Weighted Anderson clusters for the spin-1 Heisenberg comb

Each cell n ∈ ℤ has spins aₙ and bₙ of length 1 (ħ = 1), and

H = Σₙ [aₙ·aₙ₊₁ + aₙ·bₙ].

Bound the ground-state energy per cell, e, by sharing each coupling among its copies in a finite cluster, equally and then optimally.

Gaps and percentage ranges come from the printed, rounded bounds, and the ranges are rounded outwards (lower ends down, upper ends up).

If the translates of K add up to H, then e is at least K's lowest level. All bounds are verified and rounded outwards. On the consecutive sites a₁, b₁, a₂, equal shares give

K = a₁·a₂ + a₁·b₁.

For total spin 1, with a₁ + b₁ of length 0, 1 or 2, the matrix is [[−2, −2√3/3, 0], [−2√3/3, −3/2, −√15/6], [0, −√15/6, −1/2]]. The sectors of K begin at −2 for total spin 0 (1 multiplet), −3 for 1 (3), −1 for 2 (2) and 2 for 3 (1). So e ≥ −3.

On the consecutive sites a₁, b₁, a₂, b₂, a₃ (written a₁…a₃), equal shares give

K = (1/2) (a₁·a₂ + a₂·a₃ + a₁·b₁ + a₂·b₂).

The lowest sectors of K begin at −2.323 for total spin 0 (6 multiplets), −2.801 for 1 (15), −2.445 for 2 (15) and −1.636 for 3 (10). So e ≥ −2.801.

The lowest multiplet has ⟨a₁·a₂⟩ = −1.05 and ⟨a₂·a₃⟩ = −1.40; ⟨a₁·b₁⟩ = −1.75 and ⟨a₂·b₂⟩ = −1.40. To first order, moving part of a positive coupling to a copy with a higher mean raises the level. Optimizing and rounding gives

K = 0.5 a₁·a₂ + 0.5 a₂·a₃ + 0.1 a₁·b₁ + 0.9 a₂·b₂.

The lowest sectors of K begin at −2.242 for total spin 0, −2.732 for 1, −2.645 for 2 and −2.493 for 3. So e ≥ −2.732. This cluster's −2.731 in the table below uses the shares before rounding.

Matrix-product states of bond dimension χ give e ≤ −2.492 (χ = 2), −2.587 (χ = 4), −2.604 (χ = 8), −2.614 (χ = 16) and −2.615 (χ = 32 to 48). For 8 of the 13 clusters tried, picked by their results, the table has the lower bound with equal shares, that level's total spin, and the bound with optimized shares. A gap is the distance to −2.615 as a fraction of |e| ≈ 2.615.

cluster | spins | states | equal shares | total spin | gap | optimized | gap | time
a₁b₁a₂ | 3 | 27 | −3 | 1 | 15% | −3 | 15% | 0.01 s
a₁…b₂ | 4 | 81 | −3 | 0 | 15% | −3 | 15% | 0.01 s
a₁…a₃ | 5 | 243 | −2.801 | 1 | 7.1% | −2.731 | 4.4% | 0.06 s
a₁…b₃ | 6 | 729 | −2.805 | 0 | 7.3% | −2.730 | 4.4% | 0.1 s
a₁…a₄ | 7 | 2187 | −2.745 | 1 | 5.0% | −2.690 | 2.9% | 0.2 s
a₁…b₄ | 8 | 6561 | −2.746 | 0 | 5.0% | −2.689 | 2.8% | 0.5 s
a₁…a₅ | 9 | 19683 | −2.714 | 1 | 3.8% | −2.659 | 1.7% | 1 s
b₁…b₅ | 9 | 19683 | −2.746 | 1 | 5.0% | −2.689 | 2.8% | 2 s

So −2.659 ≤ e ≤ −2.615. The lower bound comes from the row a₁…a₅, whose shares are listed below. Optimized, a₁…a₄ already beats the −2.714 of nine spins with equal shares. The cluster b₁…b₅, which cuts a₁·a₂, a₁·b₁ on the left and a₅·a₆ on the right, leaves an optimized gap of 0.074, which is 1.7 times the 0.044 of a₁…a₅, which cuts a₀·a₁ on the left and a₅·a₆, a₅·b₅ on the right. On a₁…a₄ optimizing gains 0.055. With the rest kept equal, reweighting aₙ·aₙ₊₁ alone recovers 50% of the unrounded gain; aₙ·bₙ alone, 50%.

On a₁…a₅, the rounded shares below, listed from left to right, prove e ≥ −2.659. At the optimum, some state of the lowest level gives all copies of a term one mean. The means are uncertified.

term | copies' means at equal shares | new shares | common mean at the optimum | trial state
aₙ·aₙ₊₁ | −1.09, −1.04, −1.02, −1.41 | 0.16, 0.37, 0.35, 0.12 | −1.105 | −1.042
aₙ·bₙ | −1.74, −1.56, −1.58, −1.41 | 0.04, 0.29, 0.41, 0.26 | −1.553 | −1.574

The classical energy is −2, so fluctuations deepen it by 30.7 to 33.0%. Linear spin-wave theory gives −2.5572, above [−2.659, −2.615].

With coupling J on aₙ·bₙ, the cluster a₁…a₃ has these rounded best shares. The upper bounds use χ ≤ 16.

J | equal-share bound | shares of aₙ·aₙ₊₁ | aₙ·bₙ | e ≥ | e ≤
0.25 | −1.755 | 0.5, 0.5 | 0, 0.25 | −1.699 | −1.594
0.5 | −2.067 | 0.5, 0.5 | 0, 0.5 | −2 | −1.890
1.5 | −3.625 | 0.5, 0.5 | 0.25, 1.25 | −3.552 | −3.448
2 | −4.503 | 0.5, 0.5 | 0.25, 1.75 | −4.428 | −4.345